A Peierls distortion of the t–J model on the chain of linked triangles at n = 5/6

Spin-½ electrons move on an infinite one-dimensional lattice with sites A, B, C, D, E and F in each cell, and the operators c are projected so that no site is doubly occupied. Each cell's bonds, with the far end's cell offset in brackets, are of three types:
  α (in triangles): A–B, B–C, D–E, E–F
  β (in triangles): A–C, D–F
  γ (links): C–D, F–A(1)
Coordination numbers are 3 for A, C, D and F, and 2 for B and E.

  H = Σ_bonds [−t T_ij + J(S_i·S_j − (1/4) n_i n_j)],

with T_ij = Σ_σ (c†_iσ c_jσ + h.c.), n_i = n_i↑ + n_i↓ and S_i the spin at i. Here t = −1 and J = 2. There are n = 5/6 electrons per site, or 5 per cell, and e is the ground-state energy per site. A static distortion multiplies t by 1 + u on A–B and B–C, and by 1 − u on D–E and E–F, at an elastic cost Ku² per site, with |u| ≤ 1. For which K does the minimum of Φ = e(u) + Ku² provably lie at u ≠ 0, and where?

Bounds on e, Φ and |u| are rounded outwards (lower ones down, upper ones up), and the limits on K down. Gaps come from the printed numbers.

Lower bounds come from Anderson's argument. In a symmetry-averaged state equivalent terms have equal means, so one cell of H − μ Σ n_i has the same mean as any cluster operator h with the same total coefficient for each type of term. That mean is at least the lowest level of h over all particle numbers, or the sum of these if several clusters share h. The equivalent sites are A ~ C ~ D ~ F and B ~ E. At u ≠ 0 only the symmetries that keep the distortion count, so some types split. The coefficients are optimized on the sites A0 B0 C0 D0 E0 (I) and C0 D0 E0 F0 A1 (II), and then on A0 B0 C0 D0 E0 F0 A1 B1 C1, in 0.8 s a point. Sites are named by position, so B1 is site B of cell 1. Upper bounds are from matrix-product states of bond dimension up to 56. The gap between the two is given relative to the energy 0.9133 that the undistorted trial state gains over uncorrelated sites, filled at random. At u = 0 these have energy −0.4630.

At u = 0, with sites numbered from 1 as listed, the coefficients on five sites, at μ = −0.48, round to
  h on I = 1.11 T_12 + 1.32 T_23 + 1.05 T_45 + 1.62 T_13 + 1.39 T_34 + 2.02 S_1·S_2 + 3.96 S_2·S_3 + 0.33 S_4·S_5 + 3.22 S_1·S_3 + 3.26 S_3·S_4 − 0.9 n_1 n_2 + 0.02 n_2 n_3 − 0.92 n_4 n_5 − 0.77 n_1 n_3 − 0.47 n_3 n_4 + 0.4 n_1 + 0.9 n_3 − 0.22 n_4 + 0.3 n_2 + 0.47 n_5.
  h on II = 0.52(T_23 + T_34)/2 + 0.38 T_24 + 0.61(T_12 + T_45)/2 + 1.69(S_2·S_3 + S_3·S_4)/2 + 0.78 S_2·S_4 + 0.74(S_1·S_2 + S_4·S_5)/2 − 0.2(n_2 n_3 + n_3 n_4)/2 − 0.23 n_2 n_4 − 0.53(n_1 n_2 + n_4 n_5)/2 + 0.14(n_1 + n_5)/2 + 0.7(n_2 + n_4)/2 + 0.19 n_3.
With 0, 1, 2, … electrons the lowest levels are about 0.00, −1.94, −3.93, −5.13, −5.266, −5.256 on I; 0.00, −0.29, −0.69, −0.84, −0.943, −0.942 on II. The proved minima give e ≥ [−5.2662 − 0.9430 − 0.48 × 5]/6 ≥ −1.4349. A separate certificate, not shown, has less rounded coefficients, and its own minima over all particle numbers give −1.4336.

At u = 0.5, the coefficients on five sites, at μ = −0.21, round to
  h on I = 2.11 T_12 + 0.89 T_23 + T_13 + 0.14 T_34 + 1.67 S_1·S_2 + 2.33 S_2·S_3 + 2 S_1·S_3 + 2 S_3·S_4 − 0.82 n_1 n_2 − 0.18 n_2 n_3 − 0.5 n_1 n_3 + 1.39 n_3 n_4 − 1.79 n_1 − 0.08 n_3 + 0.21 n_2 − 0.71 n_4.
  h on II = (T_23 + T_34)/2 + T_24 + 1.86(T_12 + T_45)/2 + 4(S_2·S_3 + S_3·S_4)/2 + 2 S_2·S_4 + 2(S_1·S_2 + S_4·S_5)/2 − (n_2 n_3 + n_3 n_4)/2 − 0.5 n_2 n_4 − 2.39(n_1 n_2 + n_4 n_5)/2 + 2.29(n_1 + n_5)/2 + 1.13(n_2 + n_4)/2 + 0.21 n_3.
The levels are about 0.00, −3.17, −5.241, −5.245, −5.246, −5.246 on I; 0.00, −0.87, −2.46, −2.64, −2.794, −2.792 on II. The proved minima give e ≥ [−5.2460 − 2.7940 − 0.21 × 5]/6 = −1.5150. A separate certificate with less rounded coefficients gives −1.5147.

The table's other lower bounds, including all those on 9 sites, come from separate certificates that are not shown. Unless stated otherwise, what follows uses the better lower bound in each row.
u | lower bound, 5 sites | lower bound, 9 sites | upper bound | gap
0 | −1.4336 | −1.3939 | −1.3763 | 1.9%
0.1 | −1.4439 | −1.4047 | – | –
0.2 | −1.4578 | −1.4206 | −1.4020 | 2.0%
0.3 | −1.4752 | −1.4389 | −1.4202 | 2.0%
0.4 | −1.4944 | −1.4584 | −1.4397 | 2.0%
0.5 | −1.5147 | −1.4785 | −1.4599 | 2.0%
0.6 | −1.5358 | −1.4991 | −1.4806 | 2.0%
0.8 | −1.5788 | −1.5414 | −1.5230 | 2.0%
1 | −1.6225 | −1.5846 | – | –

The lattice distorts if some trial state has Φ below the lower bound at u = 0:
  u = 0.2: (−1.3939 + 1.4020)/0.2² proves it for K < 0.202
  u = 0.3: (−1.3939 + 1.4202)/0.3² proves it for K < 0.292
  u = 0.4: (−1.3939 + 1.4397)/0.4² proves it for K < 0.286
  u = 0.5: (−1.3939 + 1.4599)/0.5² proves it for K < 0.264
  u = 0.6: (−1.3939 + 1.4806)/0.6² proves it for K < 0.240
  u = 0.8: (−1.3939 + 1.5230)/0.8² proves it for K < 0.201
So u ≠ 0 for every K < 0.292. The bound from five sites would reach K < 0.139. If the trial energy at u = 0 were exact, the limit would be 0.642.

A symmetry reverses u, and e is concave in u since H is linear in it. So between grid points e lies above the chords of the lower bounds. At K = 0.23 the best trial state has Φ ≤ −1.4397 + 0.23 × 0.4² ≤ −1.4029.
range of u | slope of the chord | Φ is at least | verdict
0 to 0.1 | −0.108 | −1.4024 | excluded
0.1 to 0.2 | −0.159 | −1.4114 | possible
0.2 to 0.3 | −0.183 | −1.4182 | possible
0.3 to 0.4 | −0.195 | −1.4216 | possible
0.4 to 0.5 | −0.201 | −1.4220 | possible
0.5 to 0.6 | −0.206 | −1.4210 | possible
0.6 to 0.8 | −0.2115 | −1.4163 | possible
0.8 to 1 | −0.216 | −1.3942 | excluded
Solving for the crossings, and rounding outwards, leaves 0.1 ≤ |u| ≤ 0.74.

At K = 0.16, u = 0.6 gives Φ ≤ −1.4230, which leaves 0.28 ≤ |u| ≤ 1. At K = 0.5, u = 0.2 gives Φ ≤ −1.3820, which leaves |u| ≤ 0.39. At K = 1, u = 0 gives Φ ≤ −1.3763, which leaves |u| ≤ 0.22.